Completing the square for a well with exponential walls

(a) A particle on the line has H = −d²/dx² + V with V = 2e^(−2x) − (1/4)e^(−x) + e^x (ħ²/2m = 1). E₀ is its lowest energy. Bound E₀ from below by factorizing H, and from above by a trial state.
(b) As in (a), with V = 2e^(−2x) − 4e^(−x) + e^x.
(c) As in (a), with V = 2e^(−2x) − 9e^(−x) + e^x.

Bounds are rounded outwards (lower ones down, upper ones up). Gaps, and the percentages by which bounds miss, come from the rounded numbers as printed.

(a) Put y = e^(−x) > 0, so that y′ = −y and V = 2y² − y/4 + 1/y.

For real W(x), integrating ‖ψ′ + Wψ‖² by parts gives H = A†A + U, with A = d/dx + W and U = V + W′ − W². As A†A ≥ 0, E₀ ≥ inf U, and a number lies under U if the difference can be written with no negative term.

With W = ay, U = (2 − a²)y² − (a + 1/4)y + 1/y, and inf U is largest near a = −0.767. For W = −y,
  W′ = y and W² = y²
  U = y² + 3y/4 + 1/y
  y(U − 7/3) = y³ + 3y²/4 − 7y/3 + 1 = (y − 2/3)²(y + 25/12) + 2/27 ≥ 0
so E₀ ≥ 7/3 > 2.33.

With W = by + a, U = (2 − b²)y² − (2ab + b + 1/4)y − a² + 1/y, and inf U is largest near a = 0.773 and b = −1.41. For W = 2/3 − 4y/3,
  W′ = 4y/3 and W² = 16y²/9 − 16y/9 + 4/9
  U = 2y²/9 + 103y/36 − 4/9 + 1/y
  y(U − 3) = 2y³/9 + 103y²/36 − 31y/9 + 1 = (y − 1/2)²(2y/9 + 1) + (25/12)(y − 3/5)² ≥ 0
so E₀ ≥ 3.

Upper bound. The mean energy of any trial state is at least E₀. Take ψ = φ = y² e^(−3y), so that ψ′/φ = 3y − 2. Averaging over the normalized φ², ⟨yⁿ⁺¹⟩/⟨yⁿ⟩ = (n + 4)/6, so ⟨1/y⟩ = 2, ⟨y⟩ = 2/3 and ⟨y²⟩ = 5/9. Then
  kinetic = ⟨9y² − 12y + 4⟩ = 5 − 8 + 4 = 1
  potential = ⟨2y² − y/4 + 1/y⟩ = 10/9 − 1/6 + 2 = 53/18
and E₀ ≤ 1 + 53/18 = 71/18 < 3.95.

So 3.00 ≤ E₀ ≤ 3.95, a gap of 58% of the zero-point energy (1.65). Numerically (uncertified) E₀ ≈ 3.868. On the same scale the lower bounds 2.33 and 3.00 miss it by 93% and 53%, and the upper by 5.0%. In the numerical state, and for the last W, ⟨A†A⟩ makes up 32% of E₀ − 3 and ⟨U − 3⟩ the other 68%.

(b) Put y = e^(−x) > 0, so that y′ = −y and V = 2y² − 4y + 1/y.

With W = ay, U = (2 − a²)y² − (a + 4)y + 1/y, and inf U is largest near a = −0.424. For W = −y/2,
  W′ = y/2 and W² = y²/4
  U = 7y²/4 − 7y/2 + 1/y
  y(U + 64/75) = 7y³/4 − 7y²/2 + 64y/75 + 1 = (y − 6/5)²(7y/4 + 25/36) + y²/180 ≥ 0
so E₀ ≥ −64/75 > −0.854.

With W = by + a, U = (2 − b²)y² − (2ab + b + 4)y − a² + 1/y, and inf U is largest near a = 1.32 and b = −1.41. For W = 7/5 − 7y/5,
  W′ = 7y/5 and W² = 49y²/25 − 98y/25 + 49/25
  U = y²/25 + 33y/25 − 49/25 + 1/y
  y(U − 1/3) = y³/25 + 33y²/25 − 172y/75 + 1 = (1/25)y(y − 1)² + (7/5)(y − 5/6)² + 1/36 ≥ 0
so E₀ ≥ 1/3 > 0.333.

Upper bound. Take ψ = φ = y² e^(−2y), so that ψ′/φ = 2y − 2. Averaging over the normalized φ², ⟨yⁿ⁺¹⟩/⟨yⁿ⟩ = (n + 4)/4, so ⟨1/y⟩ = 4/3, ⟨y⟩ = 1 and ⟨y²⟩ = 5/4. Then
  kinetic = ⟨4y² − 8y + 4⟩ = 5 − 8 + 4 = 1
  potential = ⟨2y² − 4y + 1/y⟩ = 5/2 − 4 + 4/3 = −1/6
and E₀ ≤ 1 − 1/6 = 5/6 < 0.834.

So 0.333 ≤ E₀ ≤ 0.834, a gap of 27% of the zero-point energy (1.89). Numerically (uncertified) E₀ ≈ 0.7991. On the same scale the lower bounds −0.854 and 0.333 miss it by 87% and 25%, and the upper by 1.8%. In the numerical state, and for the last W, ⟨A†A⟩ makes up 14% of E₀ − 1/3 and ⟨U − 1/3⟩ the other 86%.

(c) Put y = e^(−x) > 0, so that y′ = −y and V = 2y² − 9y + 1/y.

With W = ay, U = (2 − a²)y² − (a + 9)y + 1/y, and inf U is largest near a = −0.218. For W = −y/4,
  W′ = y/4 and W² = y²/16
  U = 31y²/16 − 35y/4 + 1/y
  y(U + 48/5) = 31y³/16 − 35y²/4 + 48y/5 + 1 = (y − 23/10)²(31y/16 + 13/80) + 157y/1600 + 1123/8000 ≥ 0
so E₀ ≥ −48/5 = −9.6.

With W = by + a, U = (2 − b²)y² − (2ab + b + 9)y − a² + 1/y, and inf U is largest near a = 2.77 and b = −1.41. For W = 69/25 − 141y/100,
  W′ = 141y/100 and W² = 19881y²/10000 − 9729y/1250 + 4761/625
  U = 119y²/10000 + 483y/2500 − 4761/625 + 1/y
  y(U + 1671/250) = 119y³/10000 + 483y²/2500 − 1167y/1250 + 1 = (y − 2)²(119y/10000 + 2791/20000) + (81/800)(y − 94/45)² ≥ 0
so E₀ ≥ −1671/250 = −6.684.

Upper bound. Take ψ = φ = y³ e^(−3y/2), so that ψ′/φ = 3y/2 − 3. Averaging over the normalized φ², ⟨yⁿ⁺¹⟩/⟨yⁿ⟩ = (n + 6)/3, so ⟨1/y⟩ = 3/5, ⟨y⟩ = 2 and ⟨y²⟩ = 14/3. Then
  kinetic = ⟨9y²/4 − 9y + 9⟩ = 21/2 − 18 + 9 = 3/2
  potential = ⟨2y² − 9y + 1/y⟩ = 28/3 − 18 + 3/5 = −121/15
and E₀ ≤ 3/2 − 121/15 = −197/30 < −6.5666.

So −6.6840 ≤ E₀ ≤ −6.5666, a gap of 3.8% of the zero-point energy (3.12). Numerically (uncertified) E₀ ≈ −6.56854. On the same scale the lower bounds −9.6000 and −6.6840 miss it by 97% and 3.7%, and the upper by 0.062%. In the numerical state, and for the last W, ⟨A†A⟩ makes up 5% of E₀ + 1671/250 and ⟨U + 1671/250⟩ the other 95%.